Closed-walk bounds for the Kitaev model on the martini lattice, K = (2, 3)

Spins 1/2, with their three Pauli matrices Γ, sit on the infinite martini lattice (a honeycomb lattice with every other site replaced by a triangle). Its 2D cell has four sites (A1 to A3, B), and B(0,−1) is B shifted by (0,−1) cells. Each cell's six bonds form two symmetry classes:
class 1, K₁ = 2: A1–A2, A1–A3, A2–A3 (making triangles)
class 2, K₂ = 3: A1–B(0,−1), A2–B(−1,0), A3–B (making three-arm stars)
A site uses a different Γ for each of its bonds in H = Σ K ΓᵢΓⱼ. Bound the ground-state energy per site, e, without assuming a flux sector.

Bounds are rounded outwards (lower ones down, upper ones up), and any percentage after “over” down. Gaps come from the printed bounds.

Kitaev's mapping turns H into free Majorana fermions with conserved bond signs uᵢⱼ = −uⱼᵢ = ±1. For the best signs, e = −⟨|ε|⟩/2, averaged over the eigenvalues ε of Mᵢⱼ = iKuᵢⱼ. Row sums show |ε| ≤ 9. The moments μₙ = ⟨εⁿ⟩ count closed walks, and odd loops cancel against their reverses. Let w₁, w₂ be the mean product of iu around these loops, from −1 (π flux) to 1:
w₁: A1–A2–A3–B–A2(1,0)–A1(1,0)–B(1,−1)–A3(1,−1)–A2(1,−1)–B(0,−1), three decagons a cell
w₂: A1–A2–A3–B–A2(1,0)–A3(1,0)–A1(1,0)–B(1,−1)–A3(1,−1)–A1(1,−1)–A2(1,−1)–B(0,−1), one dodecagon a cell
With ΣK² = 17 at A1 and 27 at B,
  μ₂ = 39/2
  μ₄ = 1305/2
  μ₆ = 49599/2
  μ₈ = 1998513/2
  μ₁₀ = 83459079/2 + 174960w₁
  μ₁₂ = 3573558729/2 + 26453952w₁ + 279936w₂
  μ₁₄ = 155887288911/2 + 2526352416w₁ + 47029248w₂

Cauchy–Schwarz gives e ≥ −√μ₂/2 ≥ −2.2080. An even polynomial that touches t = |ε| from above at 2 and 6 uses more:
  10944 + 3760t² − 92t⁴ + t⁶ − 12288t = (t − 2)²(t − 6)²(76 + 16t + t²) ≥ 0.
Averaging gives 12288⟨|ε|⟩ ≤ 98067/2 for any flux. So e ≥ −32689/16384 > −1.9952.

For a trial sector, take u = 1 along each bond as listed. Then w₁ = 1 and w₂ = −1, and this sector has μ₄ = 1305/2 and μ₆ = 49599/2. Hölder's inequality gives e ≤ −√(μ₂³/μ₄)/2 ≤ −1.6855, and polynomials under |ε| of degree 8, 12, 16, 20 and 60 give −1.8183, −1.8812, −1.8960, −1.9045 and −1.9215. An uncertified band sum is −1.9241.

Any even polynomial above |ε| on [0, 9] bounds e from below once every loop is given its worst flux. A linear program picks one of each degree, and Sturm's theorem checks it. The last two columns describe the uncertified optimum, and like the gap they use the loop relations.
degree | loop types | e ≥ | with loop relations | relative gap to −1.9215 | touches at t | w₁, w₂
2 | 0 | −2.2080 | −2.2080 | 15% | 4.4 | –
4 | 0 | −2.1131 | −2.1131 | 10% | 3.9, 9.0 | –
6 | 0 | −1.9873 | −1.9873 | 3.4% | 2.3, 6.2 | –
8 | 0 | −1.9747 | −1.9747 | 2.8% | 2.2, 6.1, 9.0 | –
10 | 1 | −1.9549 | −1.9549 | 1.7% | 1.8, 5.2, 6.7 | 1
12 | 2 | −1.9522 | −1.9522 | 1.6% | 1.7, 5.0, 6.6, 9.0 | 1, −1
14 | 2 | −1.9433 | −1.9433 | 1.1% | 1.4, 3.6, 5.8, 6.9 | 1, −1
16 | 5 | −1.9424 | −1.9411 | 1.0% | 1.3, 3.3, 5.7, 6.9, 9.0 | 1, −1
18 | 13 | −1.9404 | −1.9354 | 0.72% | 1.1, 2.8, 5.3, 6.3, 7.0 | 1, −1
20 | 23 | −1.9402 | −1.9345 | 0.68% | 1.0, 2.7, 5.2, 6.2, 7.0, 9.0 | 1, −1
The 423 loop relations at degree 20 are among the linear inequalities that follow when two loops' signs fix that of a third.

The best lower bound is the table's entry for degree 20 with loop relations, from a separate polynomial that isn't printed. So −1.9345 ≤ e ≤ −1.9215. At degree 20 with the loop relations, w₁ ≤ −0.47 would force e ≥ −1.9213, so over 26% of those decagons have zero flux. The 0.013 between the bounds is too wide for this energy argument to fix the sign of w₁ or w₂.